Weighted cluster bounds for the Kondo lattice model on a chain with triangles, four-rings and three sites per cell at n = 10/9

Spin-½ electrons move on an infinite one-dimensional lattice with sites A, B and C in each cell. Each site i also has a localized spin ½, labelled i′. Each cell's bonds, with the far end's cell offset in brackets, are of five types:
  α: A–B
  β: B–C
  γ: A–B(1)
  δ: B–B(1)
  ζ: C–A(1)
Coordination numbers are 3 for A, 5 for B, and 2 for C.

  H = −Σ_bonds t T_ij + Σ_sites J_K S_i·S_i′,

with T_ij = Σ_σ (c†_iσ c_jσ + h.c.), n_i = n_i↑ + n_i↓ and S_i the spin at i. Here t = 1 and J_K = −8. There are n = 10/9 electrons per site, or 10/3 per cell, and e is the ground-state energy per site. How well do clusters of 2 to 5 sites, and stars, bound e from below?

Bounds are rounded outwards (lower ones down, upper ones up), and levels are rounded down unless marked “about”. Unless stated otherwise, gaps and percentages come from the printed numbers.

Single bonds. Sharing each site's terms equally among its bonds writes H − μ Σ n_i, with μ = 2.4, as a sum of two-site operators h.
  α, 1 per cell (1 = A, 2 = B): h = −T_12 − (8/3) S_1·S_1′ − 1.6 S_2·S_2′ − 0.8 n_1 − 0.48 n_2. With N = 0 to 4 electrons the lowest levels are 0, −2.2155, −3.7064, −3.4537 and −2.56.
  β, 1 per cell (1 = B, 2 = C): h = −T_12 − 1.6 S_1·S_1′ − 4 S_2·S_2′ − 0.48 n_1 − 1.2 n_2. The levels are 0, −2.7382, −4.3609, −3.22 − 0.02√2509 ≥ −4.2218 and −3.36.
  γ, 1 per cell (1 = A, 2 = B): the same h as α.
  δ, 1 per cell (1 = B, 2 = B): h = −T_12 − 1.6(S_1·S_1′ + S_2·S_2′) − 0.48(n_1 + n_2). The levels are 0, −1.88, −3.2239, −2.84 and −1.92.
  ζ, 1 per cell (1 = C, 2 = A): h = −T_12 − 4 S_1·S_1′ − (8/3) S_2·S_2′ − 1.2 n_1 − 0.8 n_2. The levels are 0, −11/6 − (1/30)√1021 ≥ −2.8985, −4.8097, −23/6 − (1/30)√901 ≥ −4.8339 and −4.
A cell has ⟨Σ n_i⟩ = 10/3, so e ≥ [−3.7064 − 4.3609 − 3.7064 − 3.2239 − 4.8339 + 2.4 × 10/3]/3 ≥ −3.9439.

Stars. Give each site its own terms, with μ = 0.5, and half of each of its bonds. Its neighbours then enter through a single orbital 2, with hopping ½√(Σt²).
  A: Σt² = 3 × 1², so h = −√0.75 T_12 − 8 S_1·S_1′ − 0.5 n_1, with lowest levels 0, −1.25 − 0.25√37 ≥ −2.7707, −3.3428, −1.75 − 0.25√21 ≥ −2.8957 and −1 for N = 0 to 4.
  B: Σt² = 5 × 1², so h = −√1.25 T_12 − 8 S_1·S_1′ − 0.5 n_1, with lowest levels 0, −1.25 − 0.75√5 ≥ −2.9271, −3.7391, −1.75 − 0.25√29 ≥ −3.0963 and −1 for N = 0 to 4.
  C: Σt² = 2 × 1², so h = −√0.5 T_12 − 8 S_1·S_1′ − 0.5 n_1, with lowest levels 0, −1.25 − 0.25√33 ≥ −2.6862, −3.1106, −1.75 − 0.25√17 ≥ −2.7808 and −1 for N = 0 to 4.
So e ≥ [−3.3428 − 3.7391 − 3.1106 + 0.5 × 10/3]/3 ≥ −2.8420.

Upper bounds come from trial states. Uncorrelated sites, filled at random so as to minimize just the on-site terms, have energy −16/9. A Fermi sea among frozen local spins in a quadrupled cell (a net spin of 0.11 per site, densities that differ by up to 0.34 on equivalent sites) gives e ≤ −2.4321. Matrix-product states of bond dimension 16, 40 and 100 give e ≤ −2.4203, −2.4941 and −2.5130. A gap is the distance from a lower bound to −2.5130, relative to the energy −16/9 + 2.5130 ≈ 0.7352 gained over the uncorrelated sites.

Anderson's clusters. Averaging a ground state over the lattice's symmetries keeps its energy and gives equivalent terms equal means. So if a cluster operator h has the same total coefficient, for each type of term, as one cell of H − μ Σ n_i, then 3e − (10/3)μ = ⟨h⟩, which is at least the lowest level λ of h over all sectors of particle number and Sᶻ. Each bound has its own best μ, and a cluster's means refer to a mixture of the lowest states of h with the right density. Several clusters (I, II, …) may share h, and then their λ add. In equal sharing, each of them counts once for every symmetric copy that it has per cell. The table gives the lower bound on e when each total is shared equally, and when the shares are optimized. Sites are named by position, so B1 is site B of cell 1.
row | sites | shape | bonds | largest sector | equal weights | optimized | gap | seconds
(a) | A0 B0 B1; B0 C0 A1 | triangle; path | 1α 1γ 1δ; 1β 1ζ | 56 | −2.9724 | −2.9524 | 60% | 0.2
(b) | A0 B0 C0 B1; B0 C0 A1 B1 | triangle, one dangling site; 4-ring | 1α 1β 1γ 1δ; 1α 1β 1δ 1ζ | 346 | −3.0068 | −2.8371 | 44% | 1
(c) | C0 A1 B1 B2; B0 C0 A1 B1 | triangle, one dangling site; 4-ring | 1α 1γ 1δ 1ζ; 1α 1β 1δ 1ζ | 346 | −2.9613 | −2.8203 | 42% | 1
(d) | A0 B0 C0 A1 B1 | triangle, 4-ring | 2α 1β 1γ 1δ 1ζ | 2252 | −2.8013 | −2.7877 | 37% | 3
(e) | B0 C0 A1 B1 B2 | triangle, 4-ring | 1α 1β 1γ 2δ 1ζ | 2252 | −2.7446 | −2.7410 | 31% | 3
With equal weights (b) loses to some smaller cluster.

Number the sites as listed, from 1. Row (a) has bonds α 12, γ 13, δ 23 in I and β 12, ζ 23 in II. Its optimized weights, at μ = 1.62, round to
  h on I = −T_12 − T_13 − T_23 − 4.18 S_1·S_1′ − 3.16 S_2·S_2′ − 3.17 S_3·S_3′ − 0.92 n_1 − 0.68 n_2 − 0.67 n_3.
  h on II = −T_12 − T_23 − 3.82 S_3·S_3′ − 1.67 S_1·S_1′ − 8 S_2·S_2′ − 0.7 n_3 − 0.27 n_1 − 1.62 n_2.
With 0, 1, 2, … electrons the lowest levels are about 0.00, −3.65, −6.29, −6.780, −6.778, −5.66, −4.54 on I; 0.00, −4.28, −6.52, −7.477, −7.478, −6.89, −5.18 on II. The proved minima give e ≥ [−6.7802 − 7.4781 + 1.62 × 10/3]/3 ≥ −2.9528. A separate certificate, not shown, has less rounded coefficients, and its own minima over all particle numbers give −2.9524.

Row (b) has bonds α 12, β 23, γ 14, δ 24 in I and α 34, β 12, δ 14, ζ 23 in II. Its optimized weights, at μ = 1.45, round to
  h on I = −0.71 T_12 − 0.12 T_23 − T_14 − 0.73 T_24 − 4.59 S_1·S_1′ − 1.76 S_2·S_2′ − 4.19 S_4·S_4′ − 0.03 S_3·S_3′ − 0.79 n_1 − 0.33 n_2 − 0.79 n_4 − 0.01 n_3.
  h on II = −0.29 T_34 − 0.88 T_12 − 0.27 T_14 − T_23 − 3.41 S_3·S_3′ − 2.05 S_1·S_1′ − 7.97 S_2·S_2′ − 0.66 n_3 − 0.34 n_1 + 0.01 n_4 − 1.44 n_2.
The levels are about 0.00, −3.30, −5.59, −5.986, −6.023, −6.023, −5.96, −5.15, −3.84 on I; 0.00, −4.07, −6.21, −7.20, −7.323, −7.319, −7.318, −6.61, −4.86 on II. The proved minima give e ≥ [−6.0234 − 7.3228 + 1.45 × 10/3]/3 ≥ −2.8377. A separate certificate with less rounded coefficients gives −2.8371.

Row (c) has bonds α 23, γ 24, δ 34, ζ 12 in I and α 34, β 12, δ 14, ζ 23 in II. In its certificate, at μ = 1.4, h is the sum over rows of the coefficient times the average of the operators.
operators | equal share | mean at equal shares (uncertified) | optimized coefficient, rounded
T_ij on α bonds, total −1:
  I: T_23 | 1/2 | 0.27 | −0.74
  II: T_34 | 1/2 | 1.05 | −0.26
T_ij on δ bonds, total −1:
  I: T_34 | 1/2 | 0.99 | −0.62
  II: T_14 | 1/2 | 0.52 | −0.38
T_ij on ζ bonds, total −1:
  I: T_12 | 1/2 | 0.79 | −0.25
  II: T_23 | 1/2 | 0.29 | −0.75
S_i·S_i′ on A, total −8:
  I: S_2·S_2′ | 1/2 | 0.16 | −6.06
  II: S_3·S_3′ | 1/2 | 0.17 | −1.94
S_i·S_i′ on B, total −8:
  I: S_3·S_3′ | 1/4 | 0.20 | −1.45
  I: S_4·S_4′ | 1/4 | 0.14 | −3.52
  II: S_1·S_1′ | 1/4 | 0.15 | −2.88
  II: S_4·S_4′ | 1/4 | 0.13 | −0.15
S_i·S_i′ on C, total −8:
  I: S_1·S_1′ | 1/2 | 0.22 | −0.21
  II: S_2·S_2′ | 1/2 | 0.16 | −7.79
n_i on A, total −1.4:
  I: n_2 | 1/2 | 1.08 | −0.98
  II: n_3 | 1/2 | 1.26 | −0.42
n_i on B, total −1.4:
  I: n_3 | 1/4 | 1.04 | −0.34
  I: n_4 | 1/4 | 0.80 | −0.59
  II: n_1 | 1/4 | 0.99 | −0.45
  II: n_4 | 1/4 | 1.36 | −0.02
n_i on C, total −1.4:
  I: n_1 | 1/2 | 1.07 | −0.05
  II: n_2 | 1/2 | 1.15 | −1.35
The terms that leave no choice add −T_24 on I; −T_12 on II.
The levels are about 0.00, −3.45, −5.68, −6.06, −6.197, −6.196, −6.09, −5.39, −3.92 on I; 0.00, −3.87, −5.78, −6.70, −6.933, −6.930, −6.924, −6.20, −4.48 on II. The proved minima give e ≥ [−6.1971 − 6.9329 + 1.4 × 10/3]/3 ≥ −2.8212. A separate certificate with less rounded coefficients gives −2.8203. Equal weights let ⟨T_34⟩ in II exceed ⟨T_23⟩ in I by 0.78, and the optimum brings both to about 0.63.

Reweighting (c) gains 0.1410, or 31% of its gap at equal weights. By the unrounded bounds of separate runs, reweighting only T_ij gives 32% of that gain, only S_i·S_i′ gives 23% and only n_i gives 15%. Reweighting all but T_ij gives 49%, all but S_i·S_i′ gives 43% and all but n_i gives 63%.

The gap 0.3073 of (c) splits among the terms of H by the difference of their uncertified means:
term | coefficient per site | mean in the bound | in the best trial state | part of the gap
T_ij on α bonds | −1/3 | 0.6257 | 0.5160 | 0.0366
T_ij on β bonds | −1/3 | 1.0542 | 0.6734 | 0.1269
T_ij on γ bonds | −1/3 | 0.9301 | 0.6372 | 0.0976
T_ij on δ bonds | −1/3 | 0.7987 | 0.5171 | 0.0939
T_ij on ζ bonds | −1/3 | 0.8276 | 0.8591 | −0.0105
S_i·S_i′ on A | −8/3 | 0.1763 | 0.1826 | −0.0168
S_i·S_i′ on B | −8/3 | 0.1726 | 0.1637 | 0.0237
S_i·S_i′ on C | −8/3 | 0.1793 | 0.1958 | −0.0440
These approximate parts add up to 0.3074.

Result: −2.7410 ≤ e ≤ −2.5130, a gap of 31%. The lower bound comes from row (e), by a separate certificate that is not shown. The best mean-field energy found, −2.4321, is too high by 0.0809 to 0.3089.